Local energies for the transverse-field Ising model on a hexagon

The bonds ⟨ij⟩ are 1–2, 1–6, 2–3, 3–4, 4–5, 5–6. With Pauli matrices, H = Σ J ZᵢZⱼ − Σ h Xᵢ. Enclose the lowest eigenvalue E₀ for
  (a) J = 1; h = 3
  (b) J = −1; h = 2
  (c) J = −3; h = 4

Bounds are rounded outwards (lower ones down, upper ones up). Percentages come from the rounded numbers as printed.

(a) No off-diagonal element is positive, so by Perron–Frobenius some ground state is nonnegative and has every symmetry. Up to the site permutations (1 2 3 4 5 6) and (1 3)(4 6), and flipping all spins, the amplitudes (with their weights) are ψ₁ on ↑↑↑↑↑↑ (2), ψ₂ on ↓↑↑↑↑↑ (12), ψ₃ on ↓↓↑↑↑↑ (12), ψ₄ on ↓↑↓↑↑↑ (12), ψ₅ on ↓↑↑↓↑↑ (6), ψ₆ on ↓↓↓↑↑↑ (6), ψ₇ on ↓↓↑↓↑↑ (12), ψ₈ on ↓↑↓↑↓↑ (2). The weight w counts the configurations that share an amplitude. H is symmetric for the squared norm Σ wψ², and ⟨H⟩ = Σ wψ(Hψ)/Σ wψ². On the amplitudes, H acts as
  (Hψ)₁ = 6ψ₁ − 18ψ₂
  (Hψ)₂ = −3ψ₁ + 2ψ₂ − 6ψ₃ − 6ψ₄ − 3ψ₅
  (Hψ)₃ = −6ψ₂ + 2ψ₃ − 6ψ₆ − 6ψ₇
  (Hψ)₄ = −6ψ₂ − 2ψ₄ − 3ψ₆ − 6ψ₇ − 3ψ₈
  (Hψ)₅ = −6ψ₂ − 2ψ₅ − 12ψ₇
  (Hψ)₆ = −12ψ₃ − 6ψ₄ + 2ψ₆
  (Hψ)₇ = −6ψ₃ − 6ψ₄ − 6ψ₅ − 2ψ₇
  (Hψ)₈ = −18ψ₄ − 6ψ₈
The row sums are −12, −16, −16, −20, −20, −16, −20, −24, so E₀ ≥ −24 (Gershgorin).

For any positive ψ, the lowest level is a weighted average of the entry-by-entry ratios Hψ/ψ, as the overlap of ψ with that nonnegative ground state shows. So the least ratio is a lower bound (Barta), while ⟨H⟩ is an upper bound. ψ = (3, 3, 3, 4, 4, 3, 4, 6) gives Hψ = (−36, −57, −54, −77, −74, −54, −74, −108), with ratios −12, −19, −18, −19.25, −18.5, −18, −18.5, −18. The least gives E₀ ≥ −77/4 = −19.25, and ⟨H⟩ = (−216 − 2052 − 1944 − 3696 − 1776 − 972 − 3552 − 1296)/(18 + 108 + 108 + 192 + 96 + 54 + 192 + 72) = −646/35 ≤ −18.4571.

ψ = (6, 8, 8, 11, 11, 8, 11, 16) gives Hψ = (−108, −149, −146, −208, −202, −146, −202, −294), with ratios of about −18, −18.625, −18.25, −18.91, −18.36, −18.25, −18.36, −18.375. The least gives E₀ ≥ −208/11 ≥ −18.9091, and ⟨H⟩ = (−1296 − 14304 − 14016 − 27456 − 13332 − 7008 − 26664 − 9408)/(72 + 768 + 768 + 1452 + 726 + 384 + 1452 + 512) ≤ −18.5008.

Hence −18.9091 ≤ E₀ ≤ −18.5008, a gap of 3.3% of the trial energy's depth below the best unsymmetrized configuration (at −6). Numerically (uncertified) E₀ ≈ −18.5045, so the lower bound has over 99% of the slack.

(b) Now
  (Hψ)₁ = −6ψ₁ − 12ψ₂
  (Hψ)₂ = −2ψ₁ − 2ψ₂ − 4ψ₃ − 4ψ₄ − 2ψ₅
  (Hψ)₃ = −4ψ₂ − 2ψ₃ − 4ψ₆ − 4ψ₇
  (Hψ)₄ = −4ψ₂ + 2ψ₄ − 2ψ₆ − 4ψ₇ − 2ψ₈
  (Hψ)₅ = −4ψ₂ + 2ψ₅ − 8ψ₇
  (Hψ)₆ = −8ψ₃ − 4ψ₄ − 2ψ₆
  (Hψ)₇ = −4ψ₃ − 4ψ₄ − 4ψ₅ + 2ψ₇
  (Hψ)₈ = −12ψ₄ + 6ψ₈
The row sums are −18, −14, −14, −10, −10, −14, −10, −6, so E₀ ≥ −18.

ψ = (5, 3, 3, 2, 2, 3, 2, 2) gives Hψ = (−66, −40, −38, −26, −24, −38, −24, −12), with ratios of about −13.2, −13.33, −12.67, −13, −12, −12.67, −12, −6. The least gives E₀ ≥ −40/3 ≥ −13.3334, and ⟨H⟩ = (−660 − 1440 − 1368 − 624 − 288 − 684 − 576 − 48)/(50 + 108 + 108 + 48 + 24 + 54 + 48 + 8) = −711/56 ≤ −12.6964.

ψ = (72, 41, 38, 25, 24, 38, 24, 16) gives Hψ = (−924, −526, −488, −318, −308, −480, −300, −204), with ratios of about −12.83, −12.83, −12.84, −12.72, −12.83, −12.63, −12.5, −12.75. The least gives E₀ ≥ −244/19 ≥ −12.8422, and ⟨H⟩ = (−133056 − 258792 − 222528 − 95400 − 44352 − 109440 − 86400 − 6528)/(10368 + 20172 + 17328 + 7500 + 3456 + 8664 + 6912 + 512) ≤ −12.7682.

Hence −12.8422 ≤ E₀ ≤ −12.7682, a gap of 1.1% of the trial energy's depth below the best unsymmetrized configuration (at −6). Numerically E₀ ≈ −12.7694, so the lower bound has 98% of the slack.

(c) Now
  (Hψ)₁ = −18ψ₁ − 24ψ₂
  (Hψ)₂ = −4ψ₁ − 6ψ₂ − 8ψ₃ − 8ψ₄ − 4ψ₅
  (Hψ)₃ = −8ψ₂ − 6ψ₃ − 8ψ₆ − 8ψ₇
  (Hψ)₄ = −8ψ₂ + 6ψ₄ − 4ψ₆ − 8ψ₇ − 4ψ₈
  (Hψ)₅ = −8ψ₂ + 6ψ₅ − 16ψ₇
  (Hψ)₆ = −16ψ₃ − 8ψ₄ − 6ψ₆
  (Hψ)₇ = −8ψ₃ − 8ψ₄ − 8ψ₅ + 6ψ₇
  (Hψ)₈ = −24ψ₄ + 18ψ₈
The row sums are −42, −30, −30, −18, −18, −30, −18, −6, so E₀ ≥ −42.

ψ = (4, 2, 2, 1, 1, 2, 1, 1) gives Hψ = (−120, −56, −52, −30, −26, −52, −26, −6), with ratios −30, −28, −26, −30, −26, −26, −26, −6. The least gives E₀ ≥ −30, and ⟨H⟩ = (−960 − 1344 − 1248 − 360 − 156 − 624 − 312 − 12)/(32 + 48 + 48 + 12 + 6 + 24 + 12 + 2) = −627/23 ≤ −27.2608.

ψ = (14, 6, 5, 3, 3, 5, 3, 2) gives Hψ = (−396, −168, −142, −82, −78, −134, −70, −36), with ratios of about −28.29, −28, −28.4, −27.33, −26, −26.8, −23.33, −18. The least gives E₀ ≥ −142/5 = −28.4, and ⟨H⟩ = (−11088 − 12096 − 8520 − 2952 − 1404 − 4020 − 2520 − 144)/(392 + 432 + 300 + 108 + 54 + 150 + 108 + 8) = −5343/194 ≤ −27.5412.

Hence −28.4 ≤ E₀ ≤ −27.5412, a gap of 9.0% of the trial energy's depth below the best unsymmetrized configuration (at −18). Numerically E₀ ≈ −27.6391, so the lower bound has 89% of the slack.